The band edge of a layered potential

(a) A particle on the line has H = −d²/dx² + V (ħ²/2m = 1). V is periodic, and each period has layers of widths w = (1, 1/2, 1/4, 1/2) and heights h = (0, 2, 1, 6). Enclose the bottom E₀ of the spectrum.
(b) As in (a), with h = (0, 2, 3, 6).
(c) As in (a), with h = (0, 2, 8, 6).

Bounds are rounded outwards (lower ones down, upper ones up), the free gap is rounded down, and the rank-one test's sum is rounded up. Percentages come from the rounded numbers as printed.

(a) The bottom belongs to a periodic function, and H ≥ V + W′ − W² for any W. The mean of V is μ = (1 + 1/4 + 3)/(9/4) = 17/9, an upper bound. With W′ = μ − V, W passes the interfaces at 0, 17/9, 11/6, 37/18, 0 plus a constant, so centring it gives E₀ ≥ 17/9 − (37/36)² = 1079/1296 > 0.832.

On one period −d²/dx² ≥ Δ(1 − |1⟩⟨1|), with Δ ≤ 4π²/(Σw)², the free gap, and |1⟩ the normalized constant. By Cauchy–Schwarz, H ≥ E if E < Δ and Σw/(h + Δ − E) ≤ Σw/Δ. Here 64π²/81 > 15/2 = Δ, and E = 4/3 passes the rank-one test: 6/37 + 3/49 + 3/86 + 3/73 ≤ 0.29937 ≤ 3/10. So E₀ ≥ 4/3 > 1.333.

For an upper bound let g be periodic with mean zero and g″ = V − μ, so that ∫Vg = −∫g′². At depth t in each layer, the first-order correction is
  g = −4/27 + 23t/18 − 17t²/18: ∫g′² = 397/972, ∫g² = 439/9720
  g = 5/27 − 11t/18 + t²/18: ∫g′² = 331/1944, ∫g² = 329/77760
  g = −23/216 − 5t/9 − 4t²/9: ∫g′² = 109/972, ∫g² = 949/103680
  g = −59/216 − 7t/9 + 37t²/18: ∫g′² = 403/1944, ∫g² = 3521/77760
In all ∫g′² = 97/108, ∫g² = 2153/20736 and ∫(V − μ)g² = 2717/29160. So 1 + (4/5)g gives E₀ ≤ 17/9 + (−194/225 + 5434/91125)/(9/4 + 2153/32400) < 1.543.

So 1.333 ≤ E₀ ≤ 1.543, a gap of 59% of the depth below V's mean (0.353). Numerically (uncertified) E₀ ≈ 1.5354. On the same scale the lower bounds 0.832 and 1.333 miss it by 199% and 57%, and the upper bounds 1.889 and 1.543 by 100% and 2.2%.

(b) The mean of V is μ = (1 + 3/4 + 3)/(9/4) = 19/9, an upper bound. With W′ = μ − V, W passes the interfaces at 0, 19/9, 13/6, 35/18, 0 plus a constant, so centring it gives E₀ ≥ 19/9 − (13/12)² = 15/16 > 0.937.

Here 64π²/81 > 15/2 = Δ, and E = 3/2 passes the rank-one test: 1/6 + 1/16 + 1/36 + 1/24 ≤ 0.2987 ≤ 3/10. So E₀ ≥ 3/2 = 1.5.

At depth t in each layer, the first-order correction is
  g = −7/54 + 25t/18 − 19t²/18: ∫g′² = 469/972, ∫g² = 197/3240
  g = 11/54 − 13t/18 − t²/18: ∫g′² = 547/1944, ∫g² = 469/77760
  g = −37/216 − 7t/9 + 4t²/9: ∫g′² = 109/972, ∫g² = 5407/311040
  g = −73/216 − 5t/9 + 35t²/18: ∫g′² = 475/1944, ∫g² = 809/15552
In all ∫g′² = 121/108, ∫g² = 2825/20736 and ∫(V − μ)g² = 2587/29160. So 1 + (4/5)g gives E₀ ≤ 19/9 + (−242/225 + 5174/91125)/(9/4 + 113/1296) < 1.676.

So 1.500 ≤ E₀ ≤ 1.676, a gap of 40% of the depth below V's mean (0.445). Numerically (uncertified) E₀ ≈ 1.6666. On the same scale the lower bounds 0.937 and 1.500 miss it by 164% and 37%, and the upper bounds 2.112 and 1.676 by 100% and 2.1%.

(c) The mean of V is μ = (1 + 2 + 3)/(9/4) = 8/3, an upper bound. With W′ = μ − V, W passes the interfaces at 0, 8/3, 3, 5/3, 0 plus a constant, so centring it gives E₀ ≥ 8/3 − (3/2)² = 5/12 > 0.416.

Here 64π²/81 > 15/2 = Δ, and E = 7/4 passes the rank-one test: 4/23 + 2/31 + 1/55 + 2/47 ≤ 0.29917 ≤ 3/10. So E₀ ≥ 7/4 = 1.75.

At depth t in each layer, the first-order correction is
  g = −1/12 + 5t/3 − 4t²/3: ∫g′² = 19/27, ∫g² = 9/80
  g = 1/4 − t − t²/3: ∫g′² = 37/54, ∫g² = 7/480
  g = −1/3 − 4t/3 + 8t²/3: ∫g′² = 4/27, ∫g² = 1/20
  g = 5t²/3 − 1/2: ∫g′² = 25/54, ∫g² = 7/96
In all ∫g′² = 2, ∫g² = 1/4 and ∫(V − μ)g² = 1/5. So 1 + (3/4)g gives E₀ ≤ 8/3 + (−15/8 + 9/80)/(9/4 + 9/64) = 164/85 < 1.930.

So 1.750 ≤ E₀ ≤ 1.930, a gap of 24% of the depth below V's mean (0.751). Numerically (uncertified) E₀ ≈ 1.9155. On the same scale the lower bounds 0.416 and 1.750 miss it by 200% and 22%, and the upper bounds 2.667 and 1.930 by 100% and 1.9%.